Exactly solvable pieces for the spin-3/2 Heisenberg model on the frustrated bilayer kagome lattice, J = (1, 1/4, 1)

Spins 3/2 sit on the infinite frustrated bilayer kagome lattice. Its 2D cell has six sites (A1 to A6), and A3(−1,1) is A3 shifted by (−1,1) cells. Each cell's 27 bonds form three symmetry classes:
class 1, J₁ = 1: A1–A3, A1–A3(−1,1), A1–A5, A1–A5(0,1), A2–A4, A2–A4(1,−1), A2–A6, A2–A6(1,0), A3–A5, A3–A5(1,0), A4–A6, A4–A6(0,1) (in a layer, making separate nets)
class 2, J₂ = 1/4: A1–A4, A2–A3, A5–A6 (rungs, making dimers)
class 3, J₃ = 1: A1–A2, A1–A2(−1,1), A1–A6, A1–A6(0,1), A2–A5, A2–A5(1,0), A3–A4, A3–A4(1,−1), A3–A6, A3–A6(1,0), A4–A5, A4–A5(0,1) (diagonals between the layers, making a connected net)
H = Σ J Sᵢ·Sⱼ counts each bond once, with ħ = 1. Bound the ground-state energy per site, e.

Decimal bounds are rounded outwards (lower ones down, upper ones up). Gaps and percentages come from the printed numbers.

Let cₖ be the mean of ⟨S·S⟩ over class k. The classes have 2, 1/2 and 2 bonds per site, so e = 2c₁ + (1/8)c₂ + 2c₃. An operator inequality on a small piece, averaged over its symmetry copies, constrains c₁, c₂ and c₃ in any state. Minimizing e under such constraints gives a lower bound. A piece's sites are numbered as listed, and a sum of spins shares its letter with its quantum number.

Single bonds allow −15/4 ≤ c₁, c₂, c₃ ≤ 9/4, so e ≥ −495/32, with the optimum c = (−15/4, −15/4, −15/4).

Stars.
(a) On the eight-arm star {A1, A2, A3, A5, A6, A5(0,1), A6(0,1), A2(−1,1), A3(−1,1)}, K = S₂+…+S₉ and T = S₁+K give S₁·K = (1/2)T(T+1) − (1/2)K(K+1) − 15/8, with minimum −39/2 at (K, T) = (12, 21/2) (next −18 at (11, 19/2), then −33/2 at (10, 17/2)). Its bonds 1–3, 1–4, 1–6, 1–9 (class 1) and 1–2, 1–5, 1–7, 1–8 (class 3) give 4c₁ + 4c₃ ≥ −39/2, which the last optimum's −30 violates.
(b) On the nine-arm star {A1, A2, A3, A4, A5, A6, A5(0,1), A6(0,1), A2(−1,1), A3(−1,1)}, K = S₂+…+S₁₀ and T = S₁+K give S₁·K = (1/2)T(T+1) − (1/2)K(K+1) − 15/8, with minimum −87/4 at (K, T) = (27/2, 12) (next −81/4 at (25/2, 11), then −75/4 at (23/2, 10)). Its bonds 1–3, 1–5, 1–7, 1–10 (class 1), 1–4 (class 2) and 1–2, 1–6, 1–8, 1–9 (class 3) give 4c₁ + c₂ + 4c₃ ≥ −87/4, which the last optimum's −135/4 violates.
By (a) and (b), e = (3/8)(4c₁ + 4c₃) + (1/8)(4c₁ + c₂ + 4c₃) ≥ −117/16 − 87/32 = −321/32, now at c = (−21/8, −9/4, −9/4).

Simplices.
(c) On the 6-site simplex {A1, A2, A3, A4, A5, A6}, T = S₁+…+S₆ gives (the sum of all pairs' products among S₁, S₂, S₃, S₄, S₅, S₆) = (1/2)T(T+1) − 45/4, with minimum −45/4 at T = 0 (next −41/4 at 1, then −33/4 at 2). Its six class-1, three class-2 and six class-3 bonds give 6c₁ + 3c₂ + 6c₃ ≥ −45/4, which the last optimum's −36 violates.
By c₂ ≤ 9/4 and (c), e = (7/8)(−c₂) + (1/3)(6c₁ + 3c₂ + 6c₃) ≥ −63/32 − 15/4 = −183/32, now at c = (−3/4, 9/4, −9/4).

Complete multipartite pieces.
(d) On the triangular bipyramid {A2, A3, A5, A1, A4}, K = S₄+S₅ and T = S₁+S₂+S₃+K give S₁·S₂ + S₁·S₃ + S₁·K + S₂·S₃ + S₂·K + S₃·K = (1/2)T(T+1) − (1/2)K(K+1) − 45/8, with minimum −45/4 at (K, T) = (3, 1/2) (next −39/4 at (3, 3/2), then −33/4 at (2, 1/2)). Its bonds 1–5, 2–3, 2–4, 3–4 (class 1), 1–2 (class 2) and 1–3, 1–4, 2–5, 3–5 (class 3) give 4c₁ + c₂ + 4c₃ ≥ −45/4, which the last optimum's −39/4 satisfies.
They gain nothing, as c = (−3/4, 9/4, −9/4) still satisfies all 17 inequalities kept for these pieces. The others aren't listed here.

Pieces with weighted inner bonds.
(e) On the 9-site piece {A1, A2, A3, A5, A6, A5(0,1), A6(0,1), A2(−1,1), A3(−1,1)}, K = S₂+S₃+S₄+S₅, L = S₆+S₇+S₈+S₉, M = K+L and T = S₁+M give 8S₁·M + 3(S₆·S₇ + S₆·S₈ + S₆·S₉ + S₇·S₈ + S₇·S₉ + S₈·S₉) + 3(S₂·S₃ + S₂·S₄ + S₂·S₅ + S₃·S₄ + S₃·S₅ + S₄·S₅) = 4T(T+1) − 4M(M+1) + (3/2)L(L+1) + (3/2)K(K+1) − 60, with minimum −93 at (K, L, M, T) = (3, 3, 6, 9/2), (3, 4, 7, 11/2) and (4, 4, 8, 13/2) (next −90), up to swapping like groups of sites. Its eight class-1, four class-2 and eight class-3 bonds, counted with their weights, give 44c₁ + 12c₂ + 44c₃ ≥ −93, which the last optimum's −105 violates.
By c₂ ≤ 9/4 and (e), e = (37/88)(−c₂) + (1/22)(44c₁ + 12c₂ + 44c₃) ≥ −333/352 − 93/22 = −1821/352, now at c = (−49/44, 9/4, −71/44).

Trial states give upper bounds.
Point the spins in a plane, with A1 at 0°, A2 at 120°, A3 at 120°, A4 at 0°, A5 at 240°, A6 at 240° in every cell. Then c₁ = (9/4)cos 120°, c₂ = (9/4)cos 0° and c₃ = (9/4)cos 120°, so e ≤ −135/32 = −4.21875.
Put A4, A5 and A6 down and A1, A2 and A3 up in every cell. Then 8 of 12, 1 of 3 and 8 of 12 bonds are antiparallel, so c = (−3/4, 3/4, −3/4) and e ≤ −93/32 = −2.90625.
On each antiparallel bond of class 1 or 3, with i up and j down, now apply exp(−2iθ SˣᵢSʸⱼ), and write s = sin θ, u = cos θ. These gates commute, and a partner of spin S shortens a site's mean spin by u^(2S). Summing 2S over a site's partners gives m = 12 (A1, A4) and 18 (A2, A3, A5, A6). With g = uᵐ⁻¹, a gated bond's ⟨S·S⟩ is multiplied by gᵢgⱼ + s(gᵢ + gⱼ), and any other's by u^(2S) for each partner that its ends don't share:
  c₁ = (3/4)u¹⁸ − (3/4)u²⁸ − (3/4)u³⁴ − (3/4)su¹¹ − (9/4)su¹⁷
  c₂ = 3/2 − (3/4)u²⁴
  c₃ = (3/4)u¹⁸ − (3/4)u²⁸ − (3/4)u³⁴ − (3/4)su¹¹ − (9/4)su¹⁷
At s = 0.09, c ≈ (−0.8789, 0.8197, −0.8789) and e ≤ −3.4131.

Each row keeps the pieces above it, except in the last column. Gaps run from the exact fractions above to the −135/32 of the coplanar state, relative to its magnitude.
pieces added | inequalities kept for these pieces (the strongest for each left side) | e ≥ | gap | e ≥ from these and single bonds
single bonds | 6 | −15.4688 | 267% | −15.4688
stars | 19 | −10.0313 | 138% | −10.0313
simplices | 6 | −5.7188 | 36% | −5.7188
complete multipartite pieces | 17 | −5.7188 | 36% | −6.4688
pieces with weighted inner bonds | 1298 | −5.1733 | 23% | −5.1733
The last column also rests on:
  for complete multipartite pieces, e = (3/8)(−c₂) + (1/2)(4c₁ + c₂ + 4c₃) ≥ −27/32 − 45/8 = −207/32
Of the inequalities kept in all rows together, 1335 aren't printed above, as no bound in the table needs them.

So −5.1733 ≤ e ≤ −4.2187. The coplanar state, with c = (−9/8, 9/4, −9/8), leaves slack 0 in c₂ ≤ 9/4 and 21 in (e). Multiplied by 37/88 and 1/22, that is 0% and 100% of the gap of 21/22. With e ≤ −135/32, the inequalities above force c₁ ≤ 1.608; c₂ ≥ 0.535; c₃ ≤ 1.608.

Varying J₃ alone also uses:
  2c₁ + 8c₃ ≥ −33/2, from weights 2 (1–2, 1–3, 1–4, 1–5) and 1 (2–3, 4–5) on the bow tie {A1, A2, A6, A6(0,1), A2(−1,1)}
  22c₁ ≥ −69/2, from weights 4 (1–2, 1–3, 1–4, 1–5) and 3 (2–3, 4–5) on the bow tie {A1, A3, A5, A5(0,1), A3(−1,1)}
  22c₁ + 4c₂ ≥ −87/2, from weights 4 (1–2, 1–3, 1–4, 1–5, 1–6) and 3 (3–4, 5–6) on the 6-site piece {A1, A4, A3, A5, A5(0,1), A3(−1,1)}
  12c₁ + 4c₂ + 12c₃ ≥ −24, from weights 2 (1–2, 1–3, 1–4, 1–5, 1–6, 1–7, 1–8, 1–9) and 1 (2–3, 2–4, 2–5, 3–4, 3–5, 4–5, 6–7, 6–8, 6–9, 7–8, 7–9, 8–9) on the 9-site piece {A1, A2, A3, A5, A6, A5(0,1), A6(0,1), A2(−1,1), A3(−1,1)}
  16c₁ + 28c₃ ≥ −63, from weights 4 (1–2, 1–3, 1–4, 1–5, 1–6, 1–7, 1–8, 1–9) and 3 (2–3, 4–5, 6–7, 8–9) on the four-triangle windmill {A1, A2, A5, A3, A6, A5(0,1), A2(−1,1), A6(0,1), A3(−1,1)}
The bound is then a broken line:
J₃ | optimal c | e ≥
0 to 1/8 | (−69/44, −9/4, 9/11) | −1203/352 + (18/11)J₃
1/8 to 3/16 | (−69/44, 3/4, −15/22) | −1071/352 − (15/11)J₃
3/16 to 11/48 | (−69/44, 15/8, −93/88) | −2043/704 − (93/44)J₃
11/48 to 1 | (−69/44, 9/4, −51/44) | −1005/352 − (51/22)J₃
1 to 101/64 | (−49/44, 9/4, −71/44) | −685/352 − (71/22)J₃
101/64 to 103/64 | (−7/8, 15/8, −7/4) | −97/64 − (7/2)J₃
103/64 to 2 | (−7/12, 3/2, −23/12) | −47/48 − (23/6)J₃